Consistent marginals for the spin-(½, 1) XXZ chain with a field along z

Each cell n ∈ ℤ has spins aₙ and bₙ of lengths ½ and 1 (ħ = 1), and

H = Σₙ [aˣₙbˣₙ + aʸₙbʸₙ + bˣₙaˣₙ₊₁ + bʸₙaʸₙ₊₁ + 2 (aᶻₙbᶻₙ + bᶻₙaᶻₙ₊₁) − aᶻₙ − bᶻₙ].

Bound the ground-state energy per cell, e, by requiring a cluster's density matrix to look translation invariant.

Gaps and percentages come from the printed, rounded numbers, unless stated otherwise.

On the consecutive sites a₁, b₁, a₂, b₂ (written a₁…b₂), sharing each term equally among its copies gives

K = (1/2) (aˣ₁bˣ₁ + aʸ₁bʸ₁ + aˣ₂bˣ₂ + aʸ₂bʸ₂) + bˣ₁aˣ₂ + bʸ₁aʸ₂ + aᶻ₁bᶻ₁ + aᶻ₂bᶻ₂ + 2 bᶻ₁aᶻ₂ − (1/2) (aᶻ₁ + aᶻ₂ + bᶻ₁ + bᶻ₂),

whose translates add up to H. The lowest sectors of K begin at −2.130 for total Sᶻ = 0 (10 states), −2.84592 for 1 (8) and −2.326 for 2 (4). So e ≥ −2.8460 (bounds are verified and rounded outwards). Averaged over translations, the true state has the same reduced density matrix (marginal) on a₁b₁ and a₂b₂, and minimizing ⟨K⟩ under that condition raises the bound to −2.7595. To see what matters, each row below requires one more operator to have the same mean on all its copies in the cluster. Each was picked for its gain and simplicity, from up to 13 tried at that step.

operator | copies' means in the previous optimal density matrix | e ≥ | part of the full gain so far
bᶻₙ | 0.78, 0.98 | −2.7695 | 88%
aᶻₙbᶻₙ | −0.463, −0.429 | −2.7597 | 99.8%

The multipliers of these conditions add terms that cancel between translates. Rounded, they give the certificate

K′ = 0.5 (aˣ₁bˣ₁ + aʸ₁bʸ₁) + 0.5 (aˣ₂bˣ₂ + aʸ₂bʸ₂) + bˣ₁aˣ₂ + bʸ₁aʸ₂ + 0.45 aᶻ₁bᶻ₁ + 1.55 aᶻ₂bᶻ₂ + 2 bᶻ₁aᶻ₂ − 0.5 aᶻ₁ − 0.5 aᶻ₂ − 1.4 bᶻ₁ + 0.4 bᶻ₂.

On |½, 1, ½, −1⟩, |½, 1, −½, 0⟩, |½, 0, ½, 0⟩, |½, 0, −½, 1⟩, |½, −1, ½, 1⟩, |−½, 1, ½, 0⟩, |−½, 1, −½, 1⟩, |−½, 0, ½, 1⟩ the matrix is [[−1.85, 0.25√2, 0, 0, 0, 0, 0, 0], [0.25√2, −2.175, 0.5√2, 0, 0, 0, 0, 0], [0, 0.5√2, −0.5, 0.25√2, 0, 0.25√2, 0, 0], [0, 0, 0.25√2, −0.375, 0.5√2, 0, 0.25√2, 0], [0, 0, 0, 0.5√2, 0.85, 0, 0, 0.25√2], [0, 0, 0.25√2, 0, 0, −0.625, 0.25√2, 0], [0, 0, 0, 0.25√2, 0, 0.25√2, −2.5, 0.5√2], [0, 0, 0, 0, 0.25√2, 0, 0.5√2, 1.175]]. The lowest sectors of K′ begin at −2.680 for total Sᶻ = 0, −2.75962 for 1 and −2.757 for 2. So e ≥ −2.7597. The full −2.7595 uses all the conditions, in a separate certificate.

On b₁…b₃, equal shares give −2.80331, and equal marginals on b₁a₂b₂ and b₂a₃b₃ give −2.74692.

operator | copies' means in the previous optimal density matrix | e ≥ | part of the full gain so far | lost if only this row is dropped (from unrounded values)
aᶻₙ(bᶻₙ)² | −0.412, −0.436 | −2.79975 | 6% | 9%
(bᶻₙ)²aᶻₙ₊₁ | −0.447, −0.401 | −2.75505 | 86% | 1%
(bᶻₙ)² | 0.954, 0.920, 0.954 | −2.75086 | 93% | 9%
aˣₙbˣₙ + aʸₙbʸₙ | −0.242, −0.255 | −2.75032 | 94% | 5%
(bᶻₙ)²aᶻₙ₊₁bᶻₙ₊₁ | −0.442, −0.438 | −2.74864 | 97% | 4%
bˣₙaˣₙ₊₁ + bʸₙaʸₙ₊₁ | −0.254, −0.236 | −2.74769 | 99% | 2%

Rounded, the multipliers of these conditions give

K″ = 0.81 (aˣ₂bˣ₂ + aʸ₂bʸ₂) + 0.19 (aˣ₃bˣ₃ + aʸ₃bʸ₃) + 0.405 (bˣ₁aˣ₂ + bʸ₁aʸ₂) + 0.595 (bˣ₂aˣ₃ + bʸ₂aʸ₃) + aᶻ₂bᶻ₂ + aᶻ₃bᶻ₃ + bᶻ₁aᶻ₂ + bᶻ₂aᶻ₃ − 0.5 aᶻ₂ − 0.5 aᶻ₃ − 0.335 bᶻ₁ − 0.33 bᶻ₂ − 0.335 bᶻ₃ + 0.955 aᶻ₂(bᶻ₂)² − 0.955 aᶻ₃(bᶻ₃)² − 0.16 (bᶻ₁)²aᶻ₂ + 0.16 (bᶻ₂)²aᶻ₃ + 0.17 (bᶻ₁)² − 0.995 (bᶻ₂)² + 0.825 (bᶻ₃)² − 1.09 (bᶻ₁)²aᶻ₂bᶻ₂ + 1.09 (bᶻ₂)²aᶻ₃bᶻ₃.

The lowest sectors of K″ begin at −2.745 for total Sᶻ = 0, −2.746 for 1 and −2.7478103 for 2. So e ≥ −2.74782. The last row's −2.74769 uses the multipliers before rounding, and the full −2.74692 uses all the conditions, in separate certificates.

Matrix-product states of bond dimension χ give e ≤ −2.7448 (χ = 2), −2.746013 (χ = 4) and −2.746024 (χ = 8 to 32). The best product state found has −2.500000, so the correlation energy is about 0.246024. The table's three lower bounds impose no condition, equal means for the terms of H, and equal marginals. The gap from the third to −2.746024 is given relative to the correlation energy.

best cluster tried of each length | states | no condition | terms of H | marginals | gap | time
b₁a₂b₂ | 18 | −2.851 | −2.851 | −2.851 | 43% | 0.04 s
a₁…b₂ | 36 | −2.8460 | −2.7595 | −2.7595 | 5.5% | 0.06 s
b₁…b₃ | 108 | −2.80331 | −2.7473 | −2.74692 | 0.36% | 0.1 s
a₁…b₃ | 216 | −2.809 | −2.74694 | −2.74684 | 0.33% | 0.2 s
b₁…b₄ | 648 | −2.786 | −2.74627 | −2.746091 | 0.027% | 1 s

Hence −2.746091 ≤ e ≤ −2.746024. The lower bound comes from the marginals on b₁…b₄, by a separate certificate that is not printed. On b₁…b₄, operators outside H close 73% of the gap left at −2.74627.

uncertified mean | optimum on 4 spins | on 7 | trial state
aˣₙbˣₙ + aʸₙbʸₙ | −0.263 | −0.241 | −0.241
bˣₙaˣₙ₊₁ + bʸₙaʸₙ₊₁ | −0.263 | −0.241 | −0.241
aᶻₙbᶻₙ | −0.433 | −0.441 | −0.441
bᶻₙaᶻₙ₊₁ | −0.433 | −0.441 | −0.441
aᶻₙ | −0.425 | −0.436 | −0.437
bᶻₙ | 0.925 | 0.936 | 0.937

The optimum has entropy under 0.01 bits on a₁…b₂ but 0.45 on a₁b₁, a drop that no translation-invariant state can have. On b₁…b₄ the drop is 0.068 bits.

With coefficient g on O = aᶻₙ + bᶻₙ, equal marginals within a₁…b₃ and freshly optimized trial states with χ ≤ 16 give:

g | e ≥ | e ≤ | product state | gap | ⟨O⟩ at the optimum | in the trial state
−0.25 | −2.37184 | −2.37102 | −2.12500 | 0.33% | 0.500 | 0.500
−0.5 | −2.49684 | −2.49602 | −2.25000 | 0.33% | 0.500 | 0.500
−1 | −2.74684 | −2.746024 | −2.500000 | 0.33% | 0.500 | 0.500
−1.5 | −2.99684 | −2.99602 | −2.75000 | 0.33% | 0.500 | 0.500
−2 | −3.24684 | −3.24602 | −3.00000 | 0.33% | 0.500 | 0.500